Spectral gap of a quantum graph with 14 vertices and 20 wires

The wires are AB, CD, CG, DF, DH, FI, IL, JM, KN of length 1; EH, FH, IJ, JK of length 2; AC, AG, BD, BE, DE, EG, FK of length 3. The Hamiltonian is −d²/dx², with ψ continuous and outgoing slopes that add up to zero at each vertex, so λ₁ = 0. Bound the gap λ₂. How far does it fall when a wire is cut at its midpoint?

Bounds are rounded outwards (lower ones down, upper ones up). Percentages and ratios come from the printed bounds.

Cutting IL, JM or KN disconnects the graph, so rearrangement compares it only with an interval of the same length 38 (Nicaise): λ₂ ≥ π²/1444 ≥ 0.00683.

From above, take ψ linear on each wire, with A = −6, B = −6, C = −4, D = −2, E = −4, F = 3, G = −5, H = −1, I = 7, J = 12, K = 11, L = 7, M = 12, N = 12.

wire | ℓ | ∫ψ′² | ∫ψ | ∫ψ²
AB | 1 | 0 | −6 | 36
AC | 3 | 4/3 | −15 | 76
AG | 3 | 1/3 | −33/2 | 91
BD | 3 | 16/3 | −12 | 52
BE | 3 | 4/3 | −15 | 76
CD | 1 | 4 | −3 | 28/3
CG | 1 | 1 | −9/2 | 61/3
DE | 3 | 4/3 | −9 | 28
DF | 1 | 25 | 1/2 | 7/3
DH | 1 | 1 | −3/2 | 7/3
EG | 3 | 1/3 | −27/2 | 61
EH | 2 | 9/2 | −5 | 14
FH | 2 | 8 | 2 | 14/3
FI | 1 | 16 | 5 | 79/3
FK | 3 | 64/3 | 21 | 163
IJ | 2 | 25/2 | 19 | 554/3
IL | 1 | 0 | 7 | 49
JK | 2 | 1/2 | 23 | 794/3
JM | 1 | 0 | 12 | 144
KN | 1 | 1 | 23/2 | 397/3
all | 38 | 629/6 | 0 | 1437

Its mean is zero, so λ₂ ≤ (629/6)/1437 = 629/8622 ≤ 0.07296.

On all such functions, ∫ψ′² − 0.069∫ψ² has the diagonal (1.506, 1.506, 2.218, 3.460, 1.247, 2.672, 1.506, 1.885, 2.408, 1.885, 1.695, 0.977, 0.977, 0.977) and the off-diagonals −1.0115 for ℓ = 1, −0.523 for ℓ = 2 and −0.3678 for ℓ = 3. Of its pivots 1.51, 0.826, 2.05, 2.68, 0.947, 2.24, −0.158, 7.45, 2.11, 1.76, 1.48, 0.445, 0.259, 0.024, one is negative, so these functions' gap exceeds 0.069. The rest of a general ψ vanishes at the vertices, adds its energy without a cross term, and costs at least π²/9. By Cauchy–Schwarz, 1/λ₂ ≤ 1/0.069 + 9/π², so λ₂ ≥ 0.06491. Dividing the wires into equal elements, the same two arguments give:

length | nodes | lower | upper | width/upper | time
1 | 32 | 0.06913 | 0.06962 | 0.70% | 2 ms
1/2 | 70 | 0.06919 | 0.06932 | 0.19% | 4 ms
1/4 | 146 | 0.069213 | 0.069245 | 0.046% | 10 ms
1/8 | 298 | 0.0692177 | 0.0692255 | 0.011% | 60 ms

On a wire of length ℓ, a solution of energy k² is fixed by its end values, which allows an exact count. The number of levels below k² is Σ⌊kℓ/π⌋ plus the number of negative Gaussian pivots of the vertex matrix with diagonal Σ cot kℓ and off-diagonals −1/sin kℓ.

Here every kℓ is below π, so only the pivots count.

k | pivots, A to N | count
0.26309 | 5.70, 3.10, 7.78, 10.1, 3.52, 8.47, −0.868, 21.7, 7.96, 6.66, 5.58, 1.67, 0.963, 0.00012 | 1
0.2631 | 5.70, 3.10, 7.78, 10.1, 3.52, 8.47, −0.868, 21.6, 7.96, 6.66, 5.58, 1.67, 0.963, −0.00010 | 2

The count alone gives 0.0692163 ≤ λ₂ ≤ 0.0692217, and its lower bound is 10 times the first one. The elements' best lower bound is sharper, so in all 0.0692177 ≤ λ₂ ≤ 0.0692217.

A cut only removes a constraint, so it cannot raise λ₂. The same count is repeated for each wire that lies on a loop.

cut | trial ψ at its vertices | new λ₂ ≥ | new λ₂ ≤ | change of midpoint
FK | 3, 11 | 0.040337 | 0.040338 | −42%
DF | −2, 3 | 0.035355 | 0.035356 | −49%
IJ | 7, 12 | 0.044251 | 0.044252 | −36%
BD | −6, −2 | 0.062508 | 0.062510 | −9.7%
FH | 3, −1 | 0.057679 | 0.057680 | −17%
FI | 3, 7 | 0.030208 | 0.030209 | −56%
EH | −4, −1 | 0.062067 | 0.062069 | −10%
AC | −6, −4 | 0.067579 | 0.067580 | −2.4%
BE | −6, −4 | 0.068190 | 0.068192 | −1.5%
CD | −4, −2 | 0.051971 | 0.051973 | −25%
DE | −2, −4 | 0.066671 | 0.066672 | −3.7%
AG | −6, −5 | 0.068950 | 0.068951 | −0.39%
CG | −4, −5 | 0.065246 | 0.065247 | −5.7%
DH | −2, −1 | 0.068699 | 0.068701 | −0.75%
EG | −4, −5 | 0.068452 | 0.068453 | −1.1%
JK | 12, 11 | 0.069135 | 0.069136 | −0.12%
AB | −6, −6 | 0.067603 | 0.067604 | −2.3%

Among these, the largest fall is 56%, for FI.